Casimir bounds for Fe₆Ni₂ as a pair of 4-rings joined by one bond

Sites 1, 5 are Ni²⁺ (s = 1); sites 2, 3, 4, 6, 7, 8 are Fe³⁺ (s = 5/2). H = Σ J Sᵢ·Sⱼ over 9 bonds (model values, cm⁻¹):
J = 30 on 2–3, 3–4, 6–7, 7–8
J = 12 on 1–5
J = 10 on 1–2, 1–4, 5–6, 5–8
Bound E₀, the lowest of its 419,904 energies, by splitting H into solvable pieces.

Bounds are rounded outwards (lower ones down, upper ones up). Gaps, the slack and its shares come from the printed numbers.

If H is a sum of pieces, E₀ is at least the sum of their lowest eigenvalues. S(A) sums the spins on the sites A, so S(A)² = Σ s(s+1) + 2Σ Sᵢ·Sⱼ. Two such spins of sizes a and b, coupled to c (written a ⊗ b → c), have S(A)·S(B) = [c(c+1) − a(a+1) − b(b+1)]/2. Images are under the 8 symmetries generated by (6 8), (2 4) and (1 5)(2 6)(3 7)(4 8).

Minimizing each bond, E₀ ≥ −4×10×1×(5/2 + 1) − 12×1×(1 + 1) − 4×30×(5/2)×(5/2 + 1) = −1214. That would need S₃·S(2,4) = −2×8.75 = −17.5, below its minimum −15.

A star is a site with some of its neighbours. A linear program shares the couplings among stars:
  6 S₁·S(2,4,5) ≥ −6×1×(6 + 1) = −42; likewise S₅·S(1,6,8)
  4 S₁·S(2,4) ≥ −4×1×(5 + 1) = −24; likewise S₅·S(6,8)
  30 S₃·S(2,4) ≥ −30×(5/2)×(5 + 1) = −450; likewise S₇·S(6,8)
Pairs in several pieces get their full J: 6 + 4 = 10 on 1–2; 2×6 = 12 on 1–5 (and pairs equivalent by symmetry). So E₀ ≥ −2×42 − 2×24 − 2×450 = −1032. Bicliques such as S(1,3)·S(2,4) gain nothing.

Any state's mean energy bounds E₀ from above. A collinear state with 2, 4, 5, 7 down satisfies every bond and gives −4×187.5 − 4×25 − 12 = −862. In a coupled state Sᵢ acts as gᵢS(A) (projection theorem), with g = 1 at first. Joining A to B adds the energy K times the product S(A)·S(B), where K = Σ J gᵢgⱼ over the bonds between them:
  Align S(1,3) to 7/2: g = 2/7 for s = 1 and 5/7 for s = 5/2.
  Align S(2,4) to 5: g = 1/2.
  Align S(5,7) to 7/2: g = 2/7 for s = 1 and 5/7 for s = 5/2.
  Align S(6,8) to 5: g = 1/2.
  S(1,3) with S(2,4), 7/2 ⊗ 5 → 3/2: product (3.75 − 15.75 − 30)/2 = −21, K = 2×10×(2/7)×(1/2) + 2×30×(1/2)×(5/7) = 170/7, energy −510; g scales by (15.75 − 21)/3.75 = −7/5 and 12/5.
  S(1,2,3,4) with S(5,7), 3/2 ⊗ 7/2 → 5: product (30 − 3.75 − 15.75)/2 = 5.25, K = 12×(−2/5)×(2/7) = −48/35, energy −7.2; g scales by (3.75 + 5.25)/30 = 3/10 and 7/10.
  S(1…5,7) with S(6,8), 5 ⊗ 5 → 0: product (0 − 30 − 30)/2 = −30, K = 2×10×(1/5)×(1/2) + 2×30×(1/2)×(1/2) = 17, energy −510.
So E₀ ≤ −2×510 − 7.2 = −1027.2, with S = 0.

method | certified E₀ | relative gap to −1029.304
9 bonds | ≥ −1214.0 | 18%
+ 14 stars | ≥ −1032.0 | 0.26%
+ 2 bicliques | ≥ −1032.0 | 0.26%
+ mixtures of S(A)², S(B)², S(A)·S(B) (0.1 s) | ≥ −1032.0 | 0.26%
SDP, ⟨O†O⟩ ≥ 0 for O linear in the spins (10 moments, <0.1 s) | ≥ −1241.4 | 21%
SDP, O quadratic (109 moments, 0.1 s) | ≥ −1029.345 | 0.0040%
collinear | ≤ −862.0 | 16%
coupled | ≤ −1027.2 | 0.20%
matrix-product state (7 multiplets kept, S = 0, 0.7 s) | ≤ −1029.304 | 0

Uncertified ⟨Sᵢ·Sⱼ⟩, averaged over images, in the matrix-product state (coupled state in brackets): −2.95 (−3.00) on 1–2, −0.93 (−0.60) on 1–5, −7.50 (−7.50) on 2–3. The last split's slack, −1029.304 + 1032 = 2.696, divides among its pieces by how far their means in that state (from unrounded correlations) exceed their minima:
piece | mean | minimum | share with images
6 S₁·S(2,4,5) | −41.05 | −42 | 70%
4 S₁·S(2,4) | −23.633 | −24 | 27%
30 S₃·S(2,4) | −449.972 | −450 | 2%
Rounding makes the shares total 99%.